Using the spin of an open shell in a 2-RDM bound: the out-of-plane π and unpaired electrons of triplet nitrous oxide with its N1–N2 bond stretched to 1.35 Å

Triplet nitrous oxide (N₂O, SMILES [N-]=[N+]=O, with its heavy atoms numbered from the left), with its N1–N2 bond stretched from 1.20 to 1.35 Å. It lies in the xy plane. Bond lengths in Å: N2–O 1.23. We keep 6 electrons in 5 delocalized ROHF/6-31G orbitals of the triplet, named by their main parts, and freeze the other 16. Filled in the mean field: 1 = pz(O) + πz(N1–N2), 2 = pz(O) − πz(N1–N2). Half filled: 3 = p(N1) + π*(N2–O), 4 = p(N1) − π*(N2–O). Empty: 5 = πz*(N1–N2).

H = Σ h_pq E_pq + ½ Σ (pq|rs)(E_pq E_rs − δ_qr E_ps), where E_pq = a_p†a_q + b_p†b_q, and a and b annihilate up and down electrons. Our bounds are for this finite model, defined by these rounded integrals, with h_pq = h_qp, (pq|rs) = (qp|rs) = (rs|pq) and all others zero. All energies are in millihartree.
h11 = −2824, h22 = −2448, h33 = −2740, h44 = −2325, h55 = −2275, h12 = −137, h15 = −32, h25 = −101, h34 = 114
(11|11) = 563, (11|22) = 411, (11|33) = 526, (11|44) = 326, (11|55) = 429, (22|22) = 452, (22|33) = 405, (22|44) = 446, (22|55) = 458, (33|33) = 613, (33|44) = 362, (33|55) = 390, (44|44) = 578, (44|55) = 458, (55|55) = 545
(12|12) = 128, (13|13) = 21, (14|14) = 6, (15|15) = 91, (23|23) = 14, (24|24) = 18, (25|25) = 149, (34|34) = 91, (35|35) = 9, (45|45) = 18
(11|12) = 106, (11|15) = 11, (11|25) = 115, (11|34) = −85, (22|12) = −14, (22|15) = 16, (22|25) = −38, (22|34) = 24, (33|12) = 118, (33|15) = 51, (33|25) = 77, (33|34) = −92, (44|12) = −69, (44|15) = 11, (44|25) = −105, (44|34) = 100, (55|12) = −64, (55|15) = −62, (55|25) = 3, (55|34) = 19
(12|15) = 66, (12|25) = 67, (12|34) = −70, (13|14) = −6, (13|23) = 11, (13|24) = −5, (13|35) = 8, (13|45) = 1, (14|23) = −5, (14|24) = −5, (14|35) = 1, (14|45) = 3, (15|25) = −43, (15|34) = 1, (23|24) = 2, (23|35) = 4, (23|45) = −9, (24|35) = −8, (24|45) = −11, (25|34) = −91

How cheaply can we narrow the window on the energy E of the lowest triplet, and how much comes from its spin alone? The variational 2-RDM (two-electron reduced density matrix) lower bound, or bootstrap, is a semidefinite program. Its unknowns are the one- and two-body moments (expectation values), and it minimizes ⟨H⟩ under conditions that the true state meets. The moments that it finds, the minimizer, need not be those of any state. They can be taken real, and averaged over spin rotations and the changes of orbitals' signs that leave H unchanged. For an open shell, averaging over rotations makes the program smaller but the bound weaker. We start with the sum rules ⟨N⟩ = 6, ⟨E_pq N⟩ = 6⟨E_pq⟩ and ⟨S²⟩ = 2, and with ⟨O†O⟩ ≥ 0 for every O that removes two electrons (the P condition), adds two (Q) or moves one (G). Our plan from the start is to take the state with Sz = S in place of the average over rotations. In the first step we compare that with some cheap conditions, and then we set a target for the gap. At each later step we try further conditions, going on to larger ones, up to a limit, if none gains much. We shortlist them by their results, and from that list keep the cheapest that meets the target, or else the cheapest that gains at least half as much as the best.

For orbital 1, say, α1 = a1†a1, β1 = b1†b1, α1′ = 1 − α1, n1 = E11, m1 = 2 − n1, q1 = n1 − 1, S1 is its spin, and z1 and s1 project on zero and single occupation. A configuration lists the number of electrons in each orbital. The upper bound comes from a truncated configuration-interaction (CI) trial state, here CI in the configurations 22110, 20112, 21111, 11112, 21201, 02112, 21021 and 12111, at −9640.624. Its main configurations, with their weights rounded down, are 22110 90.7%, 20112 5.6%, 21111 1.2%, 11112 1.1%, 21201 0.55%, 02112 0.41%. We build several such states with the help of full CI, which is affordable here, and pick one with a small error. Full CI also guides the search, by showing how much is left to gain. Numbers are computed in floating point unless they are called proved. Proved bounds are rounded outwards. Unproved energies and gains can be off by 1 in their last digit, as we round them so that they add up. Working uses the printed numbers, an expectation value given without working uses the unrounded moments, and a 0 may be a small number rounded.

Step 1. P, Q and G give −9658.316, which leaves a gap of 17.692. We show a few of the moments, rounded, in units of 10⁻³. We mostly pick ones that differ a lot from the trial state's, or that a test below depends on.
moment | meaning | trial state | minimizer
q3 | excess electrons in orbital 3 | 4 | 301
s3 | orbital 3 singly occupied | 992 | 693
z2 | orbital 2 empty | 56 | 85
S2·S4 | spin correlation of orbital 2 and orbital 4 | 0 | 77
S4·S5 | spin correlation of orbital 4 and πz*(N1–N2) | −9 | 23
E52 | an electron from orbital 2 to πz*(N1–N2) | 48 | −57
E52E43 | electrons from orbital 2 to πz*(N1–N2) and from orbital 3 to orbital 4 | 0 | 157
Against the trial state, the minimizer changes the terms of H that move no electrons by +76.17. Among the others, it saves most on moving two electrons from orbitals 2 and 3 to orbital 4 and πz*(N1–N2) (−28.09), then an electron from orbital 2 to πz*(N1–N2) (−22.57), then an electron from orbital 1 to πz*(N1–N2) (−17.72).

In this step we search separately for inequalities that involve the total spin, and reserve up to two numbered tests for them, even if other kinds of test promise more. To find the other numbered tests, we scan thousands of simple inequalities at the minimizer, and pick a few that it breaks, favouring short ones with a large estimated gain.

(1) While orbital 4 holds one electron, the other orbitals have spin ½ or 3/2, to make 1 in all. Then S4·S = ½(S² + S4² − (S − S4)²) is 1 or −½. So S4·S ≤ s4.
⟨S4·S⟩ = ⟨¾ s4 + S1·S4 + S2·S4 + S3·S4 + S4·S5⟩ = ¾(972) + 24 + 77 + 160 + 23 = 1013
⟨s4 − S4·S⟩ = 972 − 1013 = −41, which is impossible. The trial state gives 16. Mixing in 41/57 ≈ 72% of the trial state would repair it, so alone it can close at most that much of the gap.

(2) Let T = S3 + S4, the spin of orbitals 3 and 4, and R = S − T. They must couple to spin 1, so T·S = ½(S² + T² − R²) is 0 if T² = 0, and otherwise has these ranges: T² = ¾, −½ to 1; T² = 2, −1 to 2. So 2 + 4 T² − 5 T·S ≥ 0.
⟨T²⟩ = ⟨¾ s3 + ¾ s4 + 2 S3·S4⟩ = ¾(693) + ¾(972) + 2(160) ≈ 1569
⟨T·R⟩ = ⟨S1·S3 + S2·S3 + S3·S5 + S1·S4 + S2·S4 + S4·S5⟩ = 2 + 5 + 21 + 24 + 77 + 23 = 152
With T·S = T² + T·R, ⟨2 + 4 T² − 5 T·S⟩ = ⟨2 − T² − 5 T·R⟩ = 2000 − 1569 − 5(152) = −329, which is impossible. The trial state gives 49.

(3) The spin of orbital 4 can couple to orbital 2 only while that holds one electron, and S2·S4 is −¾ in a singlet and ¼ in a triplet. So S2·S4 ≤ ¼ s2.
⟨¼ s2 − S2·S4⟩ = ¼(217) − 77 = −22.75, which is impossible. The trial state gives 7.5. So alone it can close at most 22.75/30.25 ≈ 75% of the gap.

Erdahl's T1 condition is ⟨O†O + OO†⟩ ≥ 0 for any sum O of products of three annihilators. The three-body terms cancel. T2 is like T1, but for products of a creator followed by two annihilators. Three sets in braces give the orbitals for each of O's three factors. We can ask that a few orbitals have a positive reduced density matrix, with only the electron numbers and spins that the other orbitals can complete. Its higher moments are new unknowns, shared with any other condition on those orbitals.
A condition's cost is its number of Lagrange multipliers: one for an equation or inequality, and r(r + 1)/2 for each spin block with r rows, which makes 1000 for P, Q and G. Its least eigenvalue is that of its matrix at the current minimizer, in the moments' units, with a row for each distinct product of operators. Its gain is the rise in the bound when we add it and solve again. A density matrix has a row for each allowed state. Higher moments are chosen to make the least eigenvalue as large as possible, even where kept conditions share them.
Instead of averaging over rotations, we can take the member |ψ⟩ of the multiplet with Sz = S. Its up and down moments are then separate unknowns, the sum rules say that N↑ − 4, N↓ − 2 and S₊ = Σ a_p†b_p annihilate it, and each block has one change in Sz instead of one spin.
To search for good orbitals for a type of condition, we estimate the gains of many choices, solve with up to three of the most promising, and list the best. Other candidates may just take the orbitals of a numbered test. In all we solve with 12 conditions, and list 10.
condition | cost | least eigenvalue | gain
(3) alone | 1 | – | 0.628
(2) alone | 1 | – | 2.946
(1) alone | 1 | – | 0.691
(1) for every choice of orbitals | 5 | – | 1.561
(2) for every choice of orbitals | 10 | – | 2.946
(3) for every choice of orbitals | 20 | – | 1.624
T2 on {3,4,5}†{2,5}{1,2,5} | 345 | −52 | 4.780
density matrix of {2,3,4,5} | 361 | −4.2 | 12.205
T1 on {2,5}{1,4,5}{2,3,4,5} | 423 | −42 | 8.868
P, Q and G for Sz = S | 2795 | – | 16.368
Taking Sz = S gains most in this table, but we put a low cap on the others' cost. Adding all of T1 instead would gain 10.587 at a cost of 875. As planned, we take Sz = S from now on, and the gap falls to 1.324. We set a target of 0.2.

Step 2. The unit is now 10⁻⁴.
moment | meaning | trial state | minimizer
q3 | excess electrons in orbital 3 | 35 | 961
α2 − β2 | spin density of orbital 2 | 207 | 911
α3 − β3 | spin density of orbital 3 | 9902 | 8953
E21 | an electron from orbital 1 to orbital 2 | 478 | 150
E51m1 | an electron from orbital 1 to πz*(N1–N2), times holes in orbital 1 | 16 | 109

The negative eigenvalues of the whole T1 matrix, over spin orbitals, add up to −365 in those units, with most weight on products of the orbitals 235 (12%), 145 (9%), 123 (9%) and 125 (9%). Those of T2 add up to −979, led by 2†15 (7%), 1†13 (5%), 1†12 (5%) and 1†25 (5%).

(4) This tests the amplitude for moving an electron from orbital 2 to πz*(N1–N2) with the T2 operators u = a5†b1b5, v = a1†b1b5 and w = a2†b1b5, writing (u,v) for ⟨u†v + vu†⟩.
(u,u) = ⟨β1α5′β5 + β1′α5β5′⟩ = ⟨β5 + β1′α5 − β1′β5 − α5β5⟩ = 745 + 194 − 211 − 681 = 47
(v,v) = ⟨α1′β1β5 + α1β1′β5′⟩ = ⟨β1′ − α1′β1′ + α1′β5 − β1′β5⟩ = 344 − 106 + 126 − 211 = 153
(w,w) = ⟨β1α2′β5 + β1′α2β5′⟩ = ⟨β1′ − β1′α2′ − β1′β5 + α2′β5⟩ = 344 − 80 − 211 + 554 = 607
(u,v) = ⟨a5†a1β1′ − a5†a1β5⟩ = 96 − 83 = 13
(u,w) = ⟨a5†a2β1′ − a5†a2β5⟩ = 0 − (−158) = 158
(v,w) = ⟨a2†a1β1′ − a2†a1β5⟩ = 57 − 215 = −158
For O = 3u − v − w, (O,O) = 9(47) + 153 + 607 − 6(13) − 6(158) + 2(−158) = −159, which is impossible. The trial state gives 60.

Braces limit O to some orbitals. Spin-resolved P, Q and G count only the part of O|ψ⟩ whose spin equals its Sz = M ≥ 0. With O′ = [S₊, O] and O″ = [S₊, O′], its squared norm is ⟨O†O⟩ − ⟨O′†O′⟩/(2M + 2) + ⟨O″†O″⟩/(2(2M + 2)(2M + 3)).
We solve with 12 conditions, and list 8.
condition | cost | least eigenvalue | gain
T1 on {1,2,5} | 92 | −28 | 0.147
T2 on {1,2,5}†{1}{5} | 102 | −15 | 0.012
density matrix of {1,2,5} | 109 | – | 0.384
T2 on {1,2} | 116 | 59 | 0.000
T1 on {1,2}{4,5}{1,2,5} | 362 | −25 | 0.308
spin-resolved Q | 435 | 0 | 0.000
spin-resolved P | 435 | 0 | 0.000
spin-resolved G | 1925 | −4.2 | 0.059
We keep the density matrix of {1,2,5}, and the gap falls to 0.940.

Step 3.
moment | meaning | trial state | minimizer
q3 | excess electrons in orbital 3 | 35 | 806
s3 | orbital 3 singly occupied | 9924 | 9141
α2 − β2 | spin density of orbital 2 | 207 | 810
α3 − β3 | spin density of orbital 3 | 9902 | 9110
E21 | an electron from orbital 1 to orbital 2 | 478 | 219

The negative eigenvalues of T1 add up to −246, led by 145 (12%), 235 (12%), 124 (11%) and 123 (10%). Those of T2 add up to −619, led by 2†15 (7%), 1†13 (6%), 5†14 (5%) and 1†12 (5%).

We solve with 14 conditions, and list 9.
condition | cost | least eigenvalue | gain
T1 on {2}{3}{1,2,5} | 62 | −22 | 0.077
T1 on {2,3,5} | 92 | −12 | 0.035
density matrix of {1,2,3} | 109 | – | 0.175
T2 on {1,2} | 116 | 30 | 0.000
spin-resolved P | 435 | 0 | 0.000
spin-resolved Q | 435 | 0 | 0.000
T1 on {2,3,4,5} | 620 | −35 | 0.296
T2 on {1,2,5}†{4}{1,2,5} | 846 | −17 | 0.049
spin-resolved G | 1925 | −2.9 | 0.084
The last addition has raised the gain of spin-resolved G from 0.059 to 0.084. We keep the density matrix of {1,2,3}, and the gap falls to 0.765.

Step 4.
moment | meaning | trial state | minimizer
q3 | excess electrons in orbital 3 | 35 | 635
s3 | orbital 3 singly occupied | 9924 | 9309
α2 − β2 | spin density of orbital 2 | 207 | 685
α3 − β3 | spin density of orbital 3 | 9902 | 9275
E21 | an electron from orbital 1 to orbital 2 | 478 | 278
Against the trial state, the minimizer changes the terms of H that move no electrons by +14.35. Among the others, it saves most on moving an electron from orbital 1 to orbital 2 (−4.94), then an electron from orbital 2 to πz*(N1–N2) (−3.83), then an electron from orbital 1 to πz*(N1–N2) (−2.95).

The negative eigenvalues of T1 add up to −184, led by 135 (12%), 124 (11%), 123 (10%) and 145 (10%). Those of T2 add up to −404, led by 2†15 (6%), 5†14 (6%), 5†24 (5%) and 1†12 (4%).

We solve with 10 conditions, and list 7.
condition | cost | least eigenvalue | gain
density matrix of {1,3,4} | 109 | – | 0.003
T2 on {1,2} | 116 | 20 | 0.000
spin-resolved P | 435 | 0 | 0.000
spin-resolved Q | 435 | 0 | 0.000
T1 on {1,2}{3,4}{1,2,5} | 548 | −41 | 0.651
T1 on {2,3,4,5} | 620 | −23 | 0.177
spin-resolved G | 1925 | −2.4 | 0.063
We keep T1 on {1,2}{3,4}{1,2,5}, and the gap falls to 0.114.

T2′ extends T2 by letting each of its two squares add its own single annihilators, on any of the same orbitals, to O.
That meets the target. All three spin-resolved conditions, in place of our additions, would leave 1.265. Leaving out each addition in turn would lose 0.193, 0.000 and 0.651. So the density matrix of {1,2,3}, the costliest that the target can spare, could now be dropped, which would save 109 and leave a gap of 0.114. For comparison, P, Q and G for Sz = S would leave 0.062 with all of T1 at a cost of 2660, or 0.062 with all of T2′ at a cost of 36960.

For the conditions that we kept, the Lagrange multipliers write H as a constant plus terms with nonnegative expectation values (a sum-of-squares certificate, too long to print). Rounding them and the trial state, checking in exact arithmetic and rounding the result outwards proves −9640.738 ≤ E ≤ −9640.623.
Evaluating the certificate in the trial state shows where the remaining gap is, rounded so as to add up: 0.003 in P, 0.035 in Q, 0.060 in G and 0.016 in T1 on {1,2}{3,4}{1,2,5}. The other conditions have under 0.001 each. Full CI gives −9640.686, so 0.062 of the gap is the trial state's own error.